Partition function of an Ising spin glass on a 3×5 torus

Spins σ = ±1 on sites a to o have H = −ΣJσσ′ over 30 bonds.
J = 1: bg, bl, ch, cm, de, di, dn, ej, fj, fk, gl, hm, ij, in, ko, lm, mn, no
J = −1: ab, ae, af, ak, bc, cd, eo, fg, gh, hi, jo, kl
Bound ln Z at kT = 2.

Bounds are rounded outwards (lower ones down, upper ones up), and the gaps between them come from the printed numbers.

As a trial state, keep only the tree ae, af, bc, bg, cd, ch, de, di, ej, fk, gl, hm, in, jo. Correlations multiply along it, with t = tanh(1/2) = 0.4621, so the other bonds' J⟨σσ⟩ are: ab via edc, t⁴; ak via f, t²; bl via g, t²; cm via h, t²; dn via i, t²; eo via j, t²; fg via aedcb, −t⁶; fj via ae, t³; gh via bc, t³; hi via cd, t³; ij via de, t³; kl via faedcbg, −t⁸; ko via faej, −t⁵; lm via gbch, −t⁵; mn via hcdi, −t⁵; no via idej, −t⁵. Gibbs–Bogoliubov adds (5t² + 4t³ + t⁴ − 4t⁵ − t⁶ − t⁸)/T to 15 ln 2 + 14 ln cosh(1/2), so ln Z ≥ 12.784. Retuning the tree's correlations gives 13.243, with di moving most, to 0.81.

If a random tree contains each bond with probability ρ, then H is the mean of tree models with couplings J/ρ, and convexity bounds ln Z from above. With the three trees
ak, bc, bg, cd, ch, eo, fk, gl, hi, ij, jo, kl, lm, no
ab, ae, af, bc, bl, de, di, ej, eo, fg, fk, gh, lm, mn
ak, bl, cm, de, dn, ej, fj, gh, gl, hm, in, jo, ko, mn
equally likely, ln Z ≤ 15 ln 2 + 6 ln cosh(3/2) + 8 ln cosh(3/4) ≤ 17.596. Over all 10,609,215 spanning trees, ρ is the effective resistance: 38/87 on af, ak, bg, bl, ch, cm, di, dn, ej, eo, fk, gl, hm, in, jo; 72/145 on ab, ae, bc, cd, de, fg, fj, gh, hi, ij, kl, ko, lm, mn, no. That gives 17.259.

Any n sites can hold Σρ ≤ n − 1, and within that limit the best ρ evens out |J|/ρ. The densest part is the whole graph, with Σ|J| = 30 for 14 tree bonds. So ln Z ≤ 15 ln 2 + 14 ln cosh(15/14) ≤ 17.247, whatever the signs.

Splitting Z by the relative signs of some spins merges them into one, which feels the sum of their fields. Each line bounds one branch's ln Z with its own best ρ, after any constant ΣJσσ′/T among the merged spins.
a = g: field −e − 2f − h − k + l; 14 ln 2 + 12 ln cosh(13/12) + ln cosh(1) ≤ 16.1216
a = −g: field −2b − e + h − k − l; 14 ln 2 + 12 ln cosh(13/12) + ln cosh(1) ≤ 16.1216
a = g = m: field c − e − 2f − k + 2l + n; 13 ln 2 + 3 ln cosh(7/6) + 6 ln cosh(13/12) + 3 ln cosh(1) ≤ 15.0024
a = g = −m: field −c − e − 2f − 2h − k − n; 13 ln 2 + 10 ln cosh(23/20) + 2 ln cosh(3/4) ≤ 15.0515
a = −g = m: field −2b + c − e + 2h − k + n; 13 ln 2 + 3 ln cosh(7/6) + 6 ln cosh(13/12) + 3 ln cosh(1) ≤ 15.0024
a = −g = −m: field −2b − c − e − k − 2l − n; 13 ln 2 + 2 ln cosh(5/4) + 8 ln cosh(17/16) + 2 ln cosh(1) ≤ 15.0074
a = g = m = d: field −2f + i − k + 2l + 2n; 12 ln 2 + 3 ln cosh(7/6) + 4 ln cosh(9/8) + ln cosh(1) + 3 ln cosh(2/3) ≤ 13.2005
a = g = m = −d: field 2c − 2e − 2f − i − k + 2l; 12 ln 2 + 6 ln cosh(7/6) + 5 ln cosh(1) ≤ 13.8832
a = g = −m = d: field −2c − 2f − 2h + i − k; 12 ln 2 + 2 ln cosh(5/4) + 7 ln cosh(1) + 2 ln cosh(3/4) ≤ 13.1423
a = g = −m = −d: field −2e − 2f − 2h − i − k − 2n; 12 ln 2 + 8 ln cosh(5/4) + 3 ln cosh(2/3) ≤ 14.0262
a = −g = m = d: field −2b + 2h + i − k + 2n; 12 ln 2 + 3 ln cosh(7/6) + 2 ln cosh(1) + 6 ln cosh(11/12) ≤ 13.1146
a = −g = m = −d: field −2b + 2c − 2e + 2h − i − k; 12 ln 2 + 3 ln cosh(4/3) + 8 ln cosh(1) ≤ 13.9101
a = −g = −m = d: field −2b − 2c + i − k − 2l; 12 ln 2 + 3 ln cosh(4/3) + ln cosh(1) + 7 ln cosh(6/7) ≤ 13.1808
a = −g = −m = −d: field −2b − 2e − i − k − 2l − 2n; 12 ln 2 + 2 ln cosh(5/4) + 6 ln cosh(7/6) + ln cosh(1) + 2 ln cosh(3/4) ≤ 13.9361
The table sums Z over these branches and those of further splits, giving each its own retuned tree for the lower bound. The spins are picked greedily for the upper bound, in an untimed search. Gaps are relative to ln Z − 15 ln 2, which by enumeration is 3.706.
spins merged | ln Z ≥ | ln Z ≤ | gap | time
ag | 13.274 | 16.815 | 96% | 0.2 s
agm | 13.450 | 16.403 | 80% | 0.3 s
agmd | 13.717 | 15.704 | 54% | 0.5 s
agmdo | 13.854 | 15.308 | 39% | 0.8 s
agmdoi | 13.931 | 14.744 | 22% | 1 s
agmdoij | 13.970 | 14.596 | 17% | 2 s
agmdoijk | 14.026 | 14.399 | 10% | 4 s

Of five rings of 3 bonds, none is frustrated; of 15 rings of 4 bonds, 10 are frustrated. Enumeration gives the levels −18 (×54), −14 (×426), −10 (×2026), −6 (×5034), … and ln Z = 14.103. Bethe's choice ρ = 1 gives 14.001, which the bounds already show to be too low. At other temperatures, without branching, ln Z is bounded as follows.
T | tree ≥ | exact | reweighted ≤
8 | 10.51 | 10.64 | 10.90
4 | 10.95 | 11.37 | 12.32
1 | 20.90 | 22.14 | 30.89
1/2 | 38.23 | 39.99 | 60.70